A ground-state bootstrap for a spin-½ chain with XXZ, ZXX, XZZ, ZZX and YXY terms

Each site n ∈ ℤ has a spin ½, with Pauli matrices Xₙ, Yₙ, Zₙ, and

H = Σₙ [−XₙXₙ₊₁Zₙ₊₂ − ZₙXₙ₊₁Xₙ₊₂ − 2 (XₙZₙ₊₁Zₙ₊₂ + ZₙZₙ₊₁Xₙ₊₂) − 0.5 YₙXₙ₊₁Yₙ₊₂].

Without a trial state, bound ⟨XₙZₙ₊₁Zₙ₊₂⟩ and the energy per site, e, in every translation-invariant ground state.

Bounds are rounded outwards (lower ones down, upper ones up). Widths and percentages come from the printed bounds.

A ground state is stationary and no local operator A can lower its energy, so ⟨[H, A]⟩ = 0 and ⟨A†[H, A]⟩ ≥ 0. Here

[H, Xₙ] = 2i(−Xₙ₋₂Xₙ₋₁Yₙ − 2Xₙ₋₂Zₙ₋₁Yₙ + 0.5Yₙ₋₂Xₙ₋₁Zₙ − 2Xₙ₋₁YₙZₙ₊₁ − 2Zₙ₋₁YₙXₙ₊₁ − YₙXₙ₊₁Xₙ₊₂ − 2YₙZₙ₊₁Xₙ₊₂ + 0.5ZₙXₙ₊₁Yₙ₊₂),
[H, Yₙ] = 2i(Xₙ₋₂Xₙ₋₁Xₙ + 2Xₙ₋₂Zₙ₋₁Xₙ − Zₙ₋₂Xₙ₋₁Zₙ − 2Zₙ₋₂Zₙ₋₁Zₙ + 2Xₙ₋₁XₙZₙ₊₁ − Xₙ₋₁ZₙZₙ₊₁ − 0.5Yₙ₋₁ZₙYₙ₊₁ + 2Zₙ₋₁XₙXₙ₊₁ − Zₙ₋₁ZₙXₙ₊₁ + XₙXₙ₊₁Xₙ₊₂ + 2XₙZₙ₊₁Xₙ₊₂ − ZₙXₙ₊₁Zₙ₊₂ − 2ZₙZₙ₊₁Zₙ₊₂),
[H, Zₙ] = 2i(−0.5Yₙ₋₂Xₙ₋₁Xₙ + Zₙ₋₂Xₙ₋₁Yₙ + 2Zₙ₋₂Zₙ₋₁Yₙ + Xₙ₋₁YₙZₙ₊₁ + 0.5Yₙ₋₁YₙYₙ₊₁ + Zₙ₋₁YₙXₙ₊₁ − 0.5XₙXₙ₊₁Yₙ₊₂ + YₙXₙ₊₁Zₙ₊₂ + 2YₙZₙ₊₁Zₙ₊₂).

A semidefinite program over locally translation-invariant density matrices on four spins gives only ⟨XₙZₙ₊₁Zₙ₊₂⟩ ≥ −0.708. Each line adds one equation, or the real part of one inequality, rescaled and with its strings translated to the origin. It was picked for its gain and brevity, from up to 12 violated ones tried at that step. Its value at the previous optimum and the program's new bound follow. Any last steps that gained almost nothing are left out.
- A = Y₁Z₂: ⟨3X₁X₂Z₃ + 8X₁Z₂Z₃ + Y₁X₂Y₃ + Z₁X₂X₃ + 4Z₁Z₂X₃⟩ ≥ 0 (was −5.66), and now ⟨XₙZₙ₊₁Zₙ₊₂⟩ ≥ −0.480.
- A = X₁Y₂: ⟨4X₁Z₂ − 2Z₁Z₂ + 2X₁X₃ − 2Z₁Z₃ + 2X₁X₂X₃X₄ − 2X₁X₂Y₃Y₄ + 4X₁X₂Z₃X₄ − 2X₁Z₂X₃Z₄ − 4X₁Z₂Y₃Y₄ − 4X₁Z₂Z₃Z₄ + Y₁X₂Z₃Y₄⟩ = 0 (was 0.94), and now ⟨XₙZₙ₊₁Zₙ₊₂⟩ ≥ −0.477.
- A = Z₁Y₂: ⟨4X₁X₂ + Y₁Y₂ − 2Z₁X₂ + 4X₁X₃ − 4Z₁Z₃ − Y₁X₂X₃Y₄ + 2Z₁X₂X₃X₄ + 2Z₁X₂Y₃Y₄ + 4Z₁X₂Z₃X₄ − 2Z₁Z₂X₃Z₄ + 4Z₁Z₂Y₃Y₄ − 4Z₁Z₂Z₃Z₄⟩ = 0 (was −2.00), and now ⟨XₙZₙ₊₁Zₙ₊₂⟩ ≥ −0.473.

Starting afresh from ⟨XₙZₙ₊₁Zₙ₊₂⟩ ≤ 0.708:
- A = Y₁: ⟨4X₁X₂X₃ + 4X₁X₂Z₃ + 8X₁Z₂X₃ − 2X₁Z₂Z₃ − Y₁Z₂Y₃ + 4Z₁X₂X₃ − 4Z₁X₂Z₃ − 2Z₁Z₂X₃ − 8Z₁Z₂Z₃⟩ = 0 (was −1.41), and still ⟨XₙZₙ₊₁Zₙ₊₂⟩ ≤ 0.708.
- A = Y₁X₂: ⟨4X₁X₂Z₃ + 4X₁Z₂Z₃ + Y₁X₂Y₃ + 8Z₁X₂X₃ + 12Z₁Z₂X₃⟩ ≥ 0 (was −5.62), and now ⟨XₙZₙ₊₁Zₙ₊₂⟩ ≤ 0.705.

Starting afresh from e ≤ 3.335:
- A = Y₁: ⟨6X₁X₂Z₃ + 12X₁Z₂Z₃ + Y₁X₂Y₃ + 6Z₁X₂X₃ + 12Z₁Z₂X₃⟩ ≥ 0 (was −19.17), and now e ≤ 0.333.
- A = 3X₁X₂ + Y₁Y₂: ⟨20X₁X₂Z₃ − 3X₁Y₂Y₃ + 40X₁Z₂Z₃ + 19Y₁X₂Y₃ − 3Y₁Y₂X₃ + 20Z₁X₂X₃ + 40Z₁Z₂X₃ − 6X₁X₂Z₄ − 12X₁Z₂Z₄ − 6Z₁X₃X₄ − 12Z₁Z₃X₄⟩ ≥ 0 (was −37.42), and still e ≤ 0.333.
- A = X₁X₂: ⟨X₁X₂Z₃ + 2X₁Z₂Z₃ + Y₁X₂Y₃ + Z₁X₂X₃ + 2Z₁Z₂X₃⟩ ≥ 0 (was −0.83), and now e ≤ 0.001.

The state may be averaged over complex conjugation and over the Pauli strings that commute with H, which settles many equations. With the remaining ones that fit the window (for single strings A within it), and the inequalities of all A on k adjacent spins, the bounds are as follows. Widths are those of e, relative to the estimate |e| ≈ 2.54863 from the trial state below.

spins | k | equations | ⟨XₙZₙ₊₁Zₙ₊₂⟩ | e | width / |e| | time
3 | 1 | 1 | −0.954 to 1 | −4.490 to 0.001 | 176% | 0.07 s
4 | 2 | 5 | −0.438 to 0.704 | −3.335 to 0.001 | 131% | 0.1 s
5 | 3 | 22 | −0.048 to 0.578 | −2.7973 to −1.070 | 68% | 2 s
6 | 3 | 92 | −0.006 to 0.563 | −2.713 to −1.085 | 64% | 23 s

A matrix-product state of bond dimension 32 has ⟨XₙZₙ₊₁Zₙ₊₂⟩ = 0.4376 and proves e ≤ −2.54863. On five spins:

conditions | ⟨XₙZₙ₊₁Zₙ₊₂⟩
equations only | −0.578 to 0.578
equations, k = 1 | −0.576 to 0.578
equations, k = 2 | −0.400 to 0.578
equations, k = 3 | −0.048 to 0.578
e ≤ −2.54863 only | 0.315 to 0.564
equations, k = 3, e ≤ −2.54863 | 0.339 to 0.557

The interval from commutators, of width 0.626, is 2.5 times wider than the one from the trial energy, of width 0.249. On five spins positivity alone gives e ≥ −2.8790, and commutators raise that to −2.7973, closing about 25% of its gap to −2.54863. Without a trial state, the best bounds are −0.006 ≤ ⟨XₙZₙ₊₁Zₙ₊₂⟩ ≤ 0.563 and −2.713 ≤ e ≤ −1.085. They come from the first table's row for six spins. The programs' certificates are not printed.